Rydberg blockade on a 5×3 array, at detuning Δ = 0.5

15 atoms sit on a square grid of spacing 1:
  1  2  3
  4  5  6
  7  8  9
 10 11 12
 13 14 15
A radius of 2.1 blockades 52 pairs. No such pair may be doubly excited. In units of half the Rabi frequency, H = −Σ σˣᵢ − Δk on the allowed configurations, where k counts excited atoms and Δ = 0.5. Bound the lowest energy E₀.

Bounds, including those on Hψ/ψ, ⟨k⟩ and the cliques' levels, are rounded outwards (lower ones down, upper ones up). Widths come from the printed bounds.

Keeping the blockade only inside the cliques {1,2,3,5}, {4,7,8,10}, {6,9,12}, {11,13,14,15} enlarges the space, which can only lower the energy. Each clique is then a superatom whose drive grows as √size, with lowest level −(0.5 + √(0.25 + 4×4))/2 > −2.266 and −(0.5 + √(0.25 + 4×3))/2 = −2, so E₀ ≥ −3×2.266 − 2 = −8.798.

Off-diagonal elements are ≤ 0, so E₀ ≥ min Hψ/ψ for any ψ > 0 (Barta). The N(k) configurations with k excitations leave at most F(k) atoms free to be excited. Take ψ = 0.59ᵏ. Then Hψ/ψ (last column) is lowest for an excited set that leaves the most free:
k | N | such a set | its free atoms | F | −k/0.59 − 0.5k − 0.59F ≥
0 | 1 | {} | {1…15} | 15 | −8.85
1 | 15 | {1} | {6,8…15} | 9 | −7.51
2 | 53 | {1,6} | {10,11,13,14,15} | 5 | −7.34
3 | 40 | {1,6,10} | {15} | 1 | −7.18
4 | 2 | {1,6,10,15} | {} | 0 | −8.78
So this ψ gives E₀ ≥ −8.85. From above, ψ = 0.5ᵏ weights the rows by N×0.25ᵏ ≈ 1, 3.75, 3.31, 0.625, 0.00781. The unrounded weights give ⟨k⟩ ≥ 1.412, so E₀ ≤ −(0.5 + 2/0.5)⟨k⟩ ≤ −6.35.

Now let ψ be any function of k. Barta gives E₀ ≥ −7.48 if every ratio r(k) = ψ(k+1)/ψ(k) has F(k)r(k) ≤ 7.48 − 0.5k − k/r(k−1). Rounding each down:
  r(0) = 7.48/15 → 0.4986
  r(1) = (7.48 − 0.5 − 1/0.4986)/9 → 0.5527
  r(2) = (7.48 − 1 − 2/0.5527)/5 → 0.5722
  r(3) = (7.48 − 1.5 − 3/0.5722)/1 → 0.737
and finally 7.48 − 2 − 4/0.737 ≈ 0.053 ≥ 0. This is a tridiagonal eigenproblem with squared off-diagonals (k+1)F(k) = 15, 18, 15, 4. Rayleigh's upper bound replaces F(k) by its mean (k+1)N(k+1)/N(k), giving 15, 2²×53/15 ≈ 14.1, 3²×40/53 ≈ 6.79, 4²×2/40 ≈ 0.800.

Or each excited atom brings its own factor:
atoms | neighbours | factor | true occupation ≈
1, 3, 13, 15 | 1: {2,3,4,5,7} | 0.68 | 0.17
2, 14 | 2: {1,3,4,5,6,8} | 0.53 | 0.09
4, 6, 10, 12 | 4: {1,2,5,6,7,8,10} | 0.65 | 0.11
7, 9 | 7: {1,4,5,8,9,10,11,13} | 0.37 | 0.08
5, 11 | 5: {1,2,3,4,6,7,8,9,11} | 0.29 | 0.03
8 | 8: {2,4,5,6,7,9,10,11,12,14} | 0.28 | 0.04
Of the 111 configurations, none is worse than the first of these three:
  {3,4,12,13} excited, none free: −2 − 2/0.68 − 2/0.65 ≥ −8.019
  {1,8,13} excited, none free: −1.5 − 2/0.68 − 1/0.28 ≥ −8.013
  none excited, all free: −4×0.68 − 2×0.53 − 4×0.65 − 2×0.29 − 2×0.37 − 0.28 ≥ −7.980
So E₀ ≥ −8.019, against −8.85 with one factor.

Barta's and Rayleigh's bounds, each optimized separately, with parameters counted after symmetry and widths relative to the 4.528 that driving provably gains below −2:
  ψ(k), from the two tridiagonal eigenvalues (4 parameters): [−7.4783, −6.4048], 24%
  a factor per excited atom (6 parameters): [−7.9918, −6.4608], 34%
  × a function of k (9 parameters): [−7.1037, −6.4934], 13%
  × a factor per free atom (15 parameters): [−6.6241, −6.5253], 2.2%
  × pair factors at distance 2 in the blockade graph (26 parameters): [−6.5646, −6.5265], 0.84%
  eigenvector (all 111 configurations): [−6.5281, −6.5280]

Elsewhere ψ(k) gives [−2.94, −2.77] at Δ = −4, [−6.63, −5.73] at Δ = 0, [−10.83, −9.20] at Δ = 2 and [−80.21, −80.04] at Δ = 20. For large Δ the ends approach −4Δ − 4/Δ and −4Δ − 0.800/Δ.